Using the spin of an open shell in a 2-RDM bound: 7 electrons in 6 orbitals of CH₂=CHCH₂···H···F with H1 1.21 Å from C2 and 1.33 Å from F

The reacting complex CH₂=CHCH₂···H···F, with H1 1.21 Å from C2 and 1.33 Å from F, in a straight line. Bond lengths in Å: C3–C4 1.32. We keep 7 electrons in 6 atom-centred combinations of ROHF/6-31G* orbitals of the doublet, and freeze the other 26. They are 1 = s(H1), 2 = sp(C2), 3 = p(F), 4 = p′(F), 5 = p(C3), 6 = p(C4).

H = Σ h_pq E_pq + ½ Σ (pq|rs)(E_pq E_rs − δ_qr E_ps), where E_pq = a_p†a_q + b_p†b_q, and a and b annihilate up and down electrons. Our bounds are for this finite model, defined by these rounded integrals, with h_pq = h_qp, (pq|rs) = (qp|rs) = (rs|pq) and all others zero. All energies are in millihartree.
h11 = −2388, h22 = −2081, h33 = −3406, h44 = −3322, h55 = −1664, h66 = −1394, h12 = −371, h13 = 149, h14 = 3, h15 = 2, h23 = 16, h24 = −1, h25 = −79, h26 = 15, h34 = −1, h35 = −3, h36 = −2, h45 = −1, h46 = −1, h56 = −146
(11|11) = 849, (11|22) = 478, (11|33) = 424, (11|44) = 387, (11|55) = 228, (11|66) = 158, (22|22) = 753, (22|33) = 247, (22|44) = 236, (22|55) = 301, (22|66) = 197, (33|33) = 963, (33|44) = 844, (33|55) = 160, (33|66) = 122, (44|44) = 915, (44|55) = 157, (44|66) = 120, (55|55) = 622, (55|66) = 339, (66|66) = 601
(12|12) = 14, (13|13) = 10, (14|14) = 3, (23|23) = 2, (24|24) = 2, (25|25) = 2, (34|34) = 48, (56|56) = 7
(11|12) = 18, (11|13) = −21, (11|15) = −1, (11|16) = 3, (11|23) = −4, (11|25) = −4, (11|26) = −3, (11|36) = 1, (11|56) = −2, (22|12) = −4, (22|13) = −2, (22|23) = −8, (22|25) = −10, (22|26) = −2, (22|35) = −1, (22|36) = 1, (22|56) = −5, (33|12) = −7, (33|13) = 37, (33|16) = 2, (33|23) = −12, (33|25) = −1, (33|26) = −2, (33|35) = 2, (33|45) = 2, (33|56) = −1, (44|12) = −6, (44|13) = 32, (44|15) = 1, (44|16) = 2, (44|23) = −10, (44|25) = −1, (44|26) = −2, (44|35) = 1, (44|45) = 2, (44|56) = −1, (55|12) = −4, (55|13) = −2, (55|14) = −1, (55|15) = 1, (55|16) = −1, (55|25) = −2, (55|26) = 1, (55|34) = 1, (55|56) = −12, (66|12) = −3, (66|13) = −1, (66|15) = −1, (66|16) = 2, (66|23) = 1, (66|25) = −2, (66|26) = 2, (66|35) = −1, (66|36) = 1, (66|56) = −11
(12|23) = 1, (12|26) = −1, (13|23) = −2, (14|24) = −1, (14|34) = 3, (24|34) = −2

How cheaply can we narrow the window on the energy E of the lowest doublet, and how much comes from its spin alone? The variational 2-RDM (two-electron reduced density matrix) lower bound, or bootstrap, is a semidefinite program. Its unknowns are the one- and two-body moments (expectation values), and it minimizes ⟨H⟩ under conditions that the true state meets. The moments that it finds, the minimizer, need not be those of any state. They can be taken real, and averaged over spin rotations. For an open shell, averaging over rotations makes the program smaller but the bound weaker. We start with the sum rules ⟨N⟩ = 7, ⟨E_pq N⟩ = 7⟨E_pq⟩ and ⟨S²⟩ = ¾, and with ⟨O†O⟩ ≥ 0 for every O that removes two electrons (the P condition), adds two (Q) or moves one (G). Our plan from the start is to take the state with Sz = S in place of the average over rotations. In the first step we compare that with some cheap conditions, and then we set a target for the gap. At each later step we try further conditions, going on to larger ones, up to a limit, if none gains much. We shortlist them by their results, and from that list keep the cheapest that meets the target, or else the cheapest that gains at least nine tenths as much as the best.

For orbital 1, say, α1 = a1†a1, β1 = b1†b1, α1′ = 1 − α1, n1 = E11, q1 = n1 − 1, and S1 is its spin. A configuration lists the number of electrons in each orbital. The upper bound comes from a trial state, here the lowest doublet eigenvector, at −11519.704. Its main configurations, with their weights rounded down, are 111211 34.4%, 021211 12.6%, 201211 8.7%, 111202 8.5%, 111220 7.2%, 012211 6.7%. Numbers are computed in floating point unless they are called proved. Proved bounds are rounded outwards. Unproved energies and gains can be off by 1 in their last digit, as we round them so that they add up. Working uses the printed numbers, an expectation value given without working uses the unrounded moments, and a 0 may be a small number rounded.

Step 1. P, Q and G give −11525.156, which leaves a gap of 5.452. We show a few of the moments, rounded, in units of 10⁻⁴. We mostly pick ones that differ a lot from the trial state's, or that a test below depends on.
moment | meaning | trial state | minimizer
S1·S3 | spin correlation of s(H1) and p(F) | −1142 | −1374
S2·S3 | spin correlation of sp(C2) and p(F) | 817 | 768
S2·S6 | spin correlation of sp(C2) and p(C4) | 128 | 235
S3·S5 | spin correlation of p(F) and p(C3) | −157 | −49
S3·S6 | spin correlation of p(F) and p(C4) | 192 | 322
E31 | an electron from s(H1) to p(F) | −4021 | −4172
E52 | an electron from sp(C2) to p(C3) | 1694 | 1843
Against the trial state, the minimizer changes the terms of H that move no electrons by −5.51. Among the others, it saves most on moving an electron from s(H1) to p(F) (−7.44), then an electron from sp(C2) to p(C3) (−2.88).

In this step we search separately for inequalities that involve the total spin, and reserve up to two numbered tests for them, even if other kinds of test promise more. To find the other numbered tests, we scan thousands of simple inequalities and equations at the minimizer, and pick a few that it breaks, favouring short ones with a large estimated gain.

(1) Let T = S5 + S6, the spin of p(C3) and p(C4), and R = S − T. They must couple to spin ½, so T·S = ½(S² + T² − R²) is 0 if T² = 0, and otherwise has these ranges: T² = ¾, −¼ to ¾; T² = 2, −½ to 1. So T² − T·S ≥ 0.
⟨T·R⟩ = ⟨S1·S5 + S2·S5 + S3·S5 + S4·S5 + S1·S6 + S2·S6 + S3·S6 + S4·S6⟩ = 57 + (−318) + (−49) + 2 + (−144) + 235 + 322 + 1 = 106
With T·S = T² + T·R, ⟨T² − T·S⟩ = ⟨−T·R⟩ = −106, which is impossible. The trial state gives 116. Mixing in 106/222 ≈ 48% of the trial state would repair it, so alone it can close at most that much of the gap.

(2) X = α1 + α2 + α3 − 1 takes integer values, so X(X − 1) ≥ 0.
⟨½X(X − 1)⟩ = ⟨1 − α1 − α2 − α3 + α1α2 + α1α3 + α2α3⟩ = 10000 − 4215 − 5147 − 5723 + 216 + 1716 + 3099 = −54, which is impossible. The trial state gives 32. So alone it can close at most 54/86 ≈ 63% of the gap.

(3) Let T = S4 + S5 + S6, the spin of p′(F), p(C3) and p(C4), and R = S − T. They must couple to spin ½, so T·S = ½(S² + T² − R²) is 0 if T² = 0, and otherwise has these ranges: T² = ¾, −¼ to ¾; T² = 2, −½ to 1; T² = 15/4, −¾ to 5/4. So T² − T·S ≥ 0.
⟨T·R⟩ = ⟨S1·S4 + S2·S4 + S3·S4 + S1·S5 + S2·S5 + S3·S5 + S1·S6 + S2·S6 + S3·S6⟩ = 2 + 3 + 0 + 57 + (−318) + (−49) + (−144) + 235 + 322 = 108
With T·S = T² + T·R, ⟨T² − T·S⟩ = ⟨−T·R⟩ = −108, which is impossible. The trial state gives 116. So alone it can close at most 108/224 ≈ 48% of the gap.

Erdahl's T1 condition is ⟨O†O + OO†⟩ ≥ 0 for any sum O of products of three annihilators. The three-body terms cancel. T2 is like T1, but for products of a creator followed by two annihilators. T2′ extends T2 by letting each of its two squares add its own single annihilators, on any of the same orbitals, to O. Braces limit O to some orbitals. Three sets in braces give the orbitals for each of O's three factors. Doublet or quartet limits O to that spin.
A condition's cost is its number of Lagrange multipliers: one for an equation or inequality, and r(r + 1)/2 for each spin block with r rows, which makes 2034 for P, Q and G. Its least eigenvalue is that of its matrix at the current minimizer, in the moments' units, with a row for each distinct product of operators. Its gain is the rise in the bound when we add it and solve again.
Instead of averaging over rotations, we can take the member |ψ⟩ of the multiplet with Sz = S. Its up and down moments are then separate unknowns, the sum rules say that N↑ − 4, N↓ − 3 and S₊ = Σ a_p†b_p annihilate it, and each block has one change in Sz instead of one spin.
To search for good orbitals for a type of condition, we estimate the gains of many choices, solve with up to three of the most promising, and list the best. Other candidates may just take the orbitals of a numbered test. In all we solve with 12 conditions, and list 9.
condition | cost | least eigenvalue | gain
(2) alone | 1 | – | 0.837
(3) alone | 1 | – | 0.295
(1) alone | 1 | – | 0.306
(3) for every choice of orbitals | 10 | – | 0.295
(1) for every choice of orbitals | 15 | – | 0.306
quartet T1 | 210 | −80 | 2.249
T1 on {1,2,3,5,6} | 875 | −187 | 4.320
T2′ on {1,2,3,5,6}†{1,3}{2,3} | 1155 | −107 | 3.443
P, Q and G for Sz = S | 5772 | – | 4.559
Taking Sz = S gains most in this table, but we put a low cap on the others' cost. Adding all of T1 instead would gain 4.556 at a cost of 2695. As planned, we take Sz = S from now on, and the gap falls to 0.893. We set a target of 0.07.

Step 2. The unit is now 10⁻⁵.
moment | meaning | trial state | minimizer
q6 | excess electrons in p(C4) | 2067 | 1969
α5 − β5 | spin density of p(C3) | −2864 | −3711
α6 − β6 | spin density of p(C4) | 4994 | 6578
S2·S5 | spin correlation of sp(C2) and p(C3) | −2145 | −3424
E52 | an electron from sp(C2) to p(C3) | 16937 | 17821

The negative eigenvalues of the whole T1 matrix, over spin orbitals, add up to −4014 in those units, with most weight on products of the orbitals 123 (9%), 256 (8%), 126 (7%) and 156 (5%). Those of T2 add up to −20601, led by 6†56 (3%), 5†26 (3%), 2†56 (3%) and 5†56 (3%).

(4) This tests the amplitude for moving an electron from s(H1) to p(C3) with the T1 operators u = b4b5b6 and v = b1b4b6, writing (u,v) for ⟨u†v + vu†⟩.
(u,u) = ⟨β4β5β6 + β4′β5′β6′⟩ = ⟨β4′ − β4′β5 − β4′β6 + β5β6⟩ = 169 − 136 − 135 + 386 = 284
(v,v) = ⟨β1β4β6 + β1′β4′β6′⟩ = ⟨β4′ − β1β4′ + β1β6 − β4′β6⟩ = 169 − 37 + 21374 − 135 = 21371
(u,v) = ⟨b5†b1β4′ − b5†b1β6⟩ = 7 − 2795 = −2788
For O = 8u + v, (O,O) = 64(284) + 21371 + 16(−2788) = −5061, which is impossible. The trial state gives 1075.

(5) In a doublet, the spins of s(H1) and sp(C2) are correlated equally along every axis, since 3 S1z S2z − S1·S2 has spin 2, which can't couple ½ to ½.
⟨3 S1z S2z − S1·S2⟩ = ⟨½ α1α2 − ½ β1α2 − ½ α1β2 + a1†b2†b1a2 + ½ β1β2⟩ = ½(3640) − ½(32272) − ½(19282) + 23515 + ½(785) = −49.5, which is impossible.

We can ask that a few orbitals have a positive reduced density matrix, with only the electron numbers and spins that the other orbitals can complete. Its higher moments are new unknowns, shared with any other condition on those orbitals. Spin-resolved P, Q and G count only the part of O|ψ⟩ whose spin equals its Sz = M ≥ 0. With O′ = [S₊, O] and O″ = [S₊, O′], its squared norm is ⟨O†O⟩ − ⟨O′†O′⟩/(2M + 2) + ⟨O″†O″⟩/(2(2M + 2)(2M + 3)). The quadrupole sum rules say that all two-body operators of spin 2 have zero expectation in a doublet. A triangle inequality says that the probabilities of an occupation pattern on three spin orbitals and of its opposite have a nonnegative sum.
We solve with 16 conditions, and list 11.
condition | cost | least eigenvalue | gain
T1 on {4}{6}{1,5} | 48 | −79 | 0.019
T2 on {1,2} | 116 | 1013 | 0.000
quadrupole sum rules | 120 | – | 0.142
T2′ on {1,2} | 216 | 297 | 0.000
density matrix of {1,2,5} | 218 | – | 0.183
T1 on {1,5}{1,6}{2,6} | 292 | −113 | 0.082
spin-resolved P | 786 | −178 | 0.092
spin-resolved Q | 786 | −209 | 0.084
all triangle inequalities | 880 | 7.4 | 0.000
T2 on {1,2,5,6}†{6}{2,5,6} | 884 | −83 | 0.025
spin-resolved G | 3294 | −255 | 0.350
We keep spin-resolved G, and the gap falls to 0.543.

Step 3. The unit is now 10⁻⁴.
moment | meaning | trial state | minimizer
q5 | excess electrons in p(C3) | −283 | −289
α5 − β5 | spin density of p(C3) | −286 | −346
α6 − β6 | spin density of p(C4) | 499 | 594
S2·S5 | spin correlation of sp(C2) and p(C3) | −214 | −303
E52 | an electron from sp(C2) to p(C3) | 1694 | 1753

The negative eigenvalues of T1 add up to −218, led by 256 (10%), 123 (8%), 156 (8%) and 126 (5%). Those of T2 add up to −1010, led by 6†56 (4%), 5†56 (4%), 2†56 (4%) and 1†56 (3%).

(6) This tests the amplitude for moving an electron from s(H1) to p(C3) with the T1 operators u = b4b5b6, v = b1b4b6 and w = b2b4b6.
(u,u) = ⟨β4β5β6 + β4′β5′β6′⟩ = ⟨β4′ − β4′β5 − β4′β6 + β5β6⟩ = 35
(v,v) = ⟨β1β4β6 + β1′β4′β6′⟩ = ⟨β4′ − β1β4′ + β1β6 − β4′β6⟩ = 2152
(w,w) = ⟨β2β4β6 + β2′β4′β6′⟩ = ⟨β4′ − β2β4′ + β2β6 − β4′β6⟩ = 1934
(u,v) = ⟨b5†b1β4′ − b5†b1β6⟩ = −286
(u,w) = ⟨b5†b2β4′ − b5†b2β6⟩ = −273
(v,w) = ⟨−b2†b1β4′ + b2†b1β6⟩ = 1991
For O = 15u + v + w, (O,O) = 225(35) + 2152 + 1934 + 30(−286) + 30(−273) + 2(1991) = −827, which is impossible. The trial state gives 146. So alone it can close at most 827/973 ≈ 85% of the gap.

(7) In a doublet, the spins of sp(C2) and p(F) are correlated equally along every axis, since 3 S2z S3z − S2·S3 has spin 2, which can't couple ½ to ½.
⟨3 S2z S3z − S2·S3⟩ = ⟨½ α2α3 − ½ β2α3 − ½ α2β3 + a2†b3†b2a3 + ½ β2β3⟩ = ½(6029) − ½(3836) − ½(1238) + (−542) + ½(121) = −4, which is impossible.

We solve with 13 conditions, and list 9.
condition | cost | least eigenvalue | gain
(6) alone | 1 | – | 0.022
T2 on {1,2} | 116 | 94 | 0.000
quadrupole sum rules | 120 | – | 0.105
T2′ on {1,2} | 216 | 28 | 0.000
density matrix of {1,2,5} | 218 | – | 0.117
T1 on {1,2,5,6} | 620 | −12 | 0.182
spin-resolved P | 786 | −1.1 | 0.014
spin-resolved Q | 786 | −1.5 | 0.032
T2 on {1,2,5}†{3,6}{4,6} | 1020 | −1.6 | 0.002
We keep T1 on {1,2,5,6}, and the gap falls to 0.361.

Step 4.
moment | meaning | trial state | minimizer
q5 | excess electrons in p(C3) | −283 | −287
α5 − β5 | spin density of p(C3) | −286 | −349
α6 − β6 | spin density of p(C4) | 499 | 593
S2·S5 | spin correlation of sp(C2) and p(C3) | −214 | −260
E52 | an electron from sp(C2) to p(C3) | 1694 | 1731
Against the trial state, the minimizer changes the terms of H that move no electrons by −0.38. Among the others, it saves most on moving an electron from sp(C2) to p(C3) (−0.69), then an electron from s(H1) to p(F) (−0.38).

The negative eigenvalues of T1 add up to −112, led by 123 (11%), 456 (8%), 256 (5%) and 156 (5%). Those of T2 add up to −508, led by 6†56 (3%), 3†12 (3%), 5†56 (3%) and 1†12 (3%).

(8) This tests the amplitude for moving an electron from p(F) to p(C3) with the T1 operators u = b4b5b6, v = b3b4b6 and w = b2b4b5.
(u,u) = ⟨β4β5β6 + β4′β5′β6′⟩ = ⟨β4′ − β4′β5 − β4′β6 + β5β6⟩ = 16 − 11 − 10 + 38 = 33
(v,v) = ⟨β3β4β6 + β3′β4′β6′⟩ = ⟨β4′ − β3β4′ + β3β6 − β4′β6⟩ = 16 − 16 + 697 − 10 = 687
(w,w) = ⟨β2β4β5 + β2′β4′β5′⟩ = ⟨β4′ − β2β4′ + β2β5 − β4′β5⟩ = 16 − 6 + 1819 − 11 = 1818
(u,v) = ⟨b5†b3β4′ − b5†b3β6⟩ = 1 − (−153) = 154
(u,w) = ⟨−b6†b2β4′ + b6†b2β5⟩ = −(−2) + (−249) = −247
(v,w) = ⟨b3†b6†b5b2⟩ = −985
For O = 16u − 2v + w, (O,O) = 256(33) + 4(687) + 1818 − 64(154) + 32(−247) − 4(−985) = −806, which is impossible. The trial state gives 290.

We solve with 18 conditions, and list 12. From a long list like this one we also drop some at random, but never the best of all.
condition | cost | least eigenvalue | gain
quadrupole sum rules | 120 | – | 0.061
T1 on {4}{2,6}{3,5} | 176 | −3.2 | 0.016
T2′ on {1,2} | 216 | 27 | 0.000
density matrix of {1,2,3} | 218 | – | 0.033
T1 on {1,2,3,5} | 620 | −4.1 | 0.062
spin-resolved P | 786 | −1.5 | 0.007
spin-resolved Q | 786 | −1.7 | 0.021
density matrices of {1,2,3}, {1,2,4}, {1,2,5} and {4,5,6} | 872 | – | 0.088
all triangle inequalities | 880 | 1.4 | 0.000
T1 on {1,2}{2,3}{1,3,5,6} | 926 | −4.3 | 0.072
T1 on {2,6}{1,2,3,5}{1,3,5,6} | 1812 | −6.7 | 0.148
T2′ on {1,2,3,5}†{3}{1,2,3,5} | 2508 | −2.3 | 0.017
We keep T1 on {2,6}{1,2,3,5}{1,3,5,6}, and the gap falls to 0.213.

Step 5. The unit is now 10⁻⁵.
moment | meaning | trial state | minimizer
α5 − β5 | spin density of p(C3) | −2864 | −3260
α6 − β6 | spin density of p(C4) | 4994 | 5538
S2·S5 | spin correlation of sp(C2) and p(C3) | −2145 | −2386
S2·S6 | spin correlation of sp(C2) and p(C4) | 1285 | 1481
E52 | an electron from sp(C2) to p(C3) | 16937 | 17117

The negative eigenvalues of T1 add up to −393, led by 124 (8%), 123 (8%), 356 (7%) and 256 (6%). Those of T2 add up to −1842, led by 3†12 (4%), 2†12 (3%), 1†12 (3%) and 6†56 (2%).

(9) In a doublet, the spins of s(H1) and p(C4) are correlated equally along every axis, since 3 S1z S6z − S1·S6 has spin 2, which can't couple ½ to ½.
⟨3 S1z S6z − S1·S6⟩ = ⟨½ α1α6 − ½ β1α6 − ½ α1β6 + a1†b6†b1a6 + ½ β1β6⟩ = ½(20340) − ½(24678) − ½(19057) + 806 + ½(21711) = −36, which is impossible.

We solve with 14 conditions, and list 10.
condition | cost | least eigenvalue | gain
quadrupole sum rules | 120 | – | 0.025
density matrix of {1,2,3} | 218 | – | 0.012
spin-resolved P | 786 | −4.7 | 0.003
spin-resolved Q | 786 | −7.2 | 0.007
density matrices of {1,2,3}, {1,2,4}, {1,2,5} and {4,5,6} | 872 | – | 0.047
all triangle inequalities | 880 | 13 | 0.000
T2′ on {1,2,3} | 1896 | 2.8 | 0.000
T2 on {1,2,5,6}†{1,2,3}{1,2,3} | 2508 | −3.3 | 0.000
T1 on {1,2,3,5,6} | 2660 | −22 | 0.072
T2′ on {1,2,3,5,6}†{1,2,6}{1,2,6} | 5210 | −11 | 0.019
We keep T1 on {1,2,3,5,6}, and the gap falls to 0.141.

Step 6.
moment | meaning | trial state | minimizer
α5 − β5 | spin density of p(C3) | −2864 | −3123
α6 − β6 | spin density of p(C4) | 4994 | 5346
S2·S5 | spin correlation of sp(C2) and p(C3) | −2145 | −2279
S3·S5 | spin correlation of p(F) and p(C3) | −1575 | −1707
E52 | an electron from sp(C2) to p(C3) | 16937 | 17037

The negative eigenvalues of T1 add up to −191, led by 124 (9%), 456 (8%), 123 (8%) and 466 (6%). Those of T2 add up to −1194, led by 3†12 (3%), 6†56 (3%), 2†12 (3%) and 5†46 (3%).

(10) In a doublet, the spins of sp(C2) and p′(F) are correlated equally along every axis, since S2·S4 − 3 S2z S4z has spin 2, which can't couple ½ to ½.
⟨S2·S4 − 3 S2z S4z⟩ = ⟨½ α2α4′ − ½ β2α4′ − ½ α2β4′ − a2†b4†b2a4 + ½ β2β4′⟩ = ½(15) − ½(12) − ½(41) − 1 + ½(33) = −3.5, which is impossible.

We solve with 15 conditions, and list 12.
condition | cost | least eigenvalue | gain
quadrupole sum rules | 120 | – | 0.026
density matrix of {1,2,3} | 218 | – | 0.010
spin-resolved Q | 786 | −6.3 | 0.007
spin-resolved P | 786 | −2.0 | 0.003
density matrices of {1,2,3}, {1,2,4}, {1,2,5} and {4,5,6} | 872 | – | 0.031
all triangle inequalities | 880 | 11 | 0.000
T2 on {1,2,4} | 1422 | −1.5 | 0.000
T2′ on {1,2,4} | 1896 | −1.5 | 0.000
T2 on {1,2,3,5} | 8432 | −8.3 | 0.014
all of T1 | 8610 | −22 | 0.057
T2′ on {1,2,3,5} | 9912 | −15 | 0.039
T2 on {1,2,3,5}†{1,2,5}{1,3,5,6} | 14904 | −11 | 0.028
We keep all of T1, and the gap falls to 0.084.

We stop here, at our limit of six steps.

The bound falls short of the target. All three spin-resolved conditions and the quadrupole sum rules, in place of our additions, would leave 0.402. Leaving out each addition in turn would lose 0.043, 0.000, 0.000, 0.000 and 0.057. For comparison, P, Q and G for Sz = S would leave 0.127 with all of T1 at a cost of 8610, or 0.002 with all of T2′ at a cost of 109632.

For the conditions that we kept, the Lagrange multipliers write H as a constant plus terms with nonnegative expectation values (a sum-of-squares certificate, too long to print). Rounding them and the trial state, checking in exact arithmetic and rounding the result outwards proves −11519.789 ≤ E ≤ −11519.704.
Evaluating the certificate in the trial state shows where the remaining gap is, rounded so as to add up: 0.001 in P, 0.009 in Q, 0.002 in G, 0.034 in spin-resolved G and 0.038 in all of T1. The other conditions have under 0.001 each.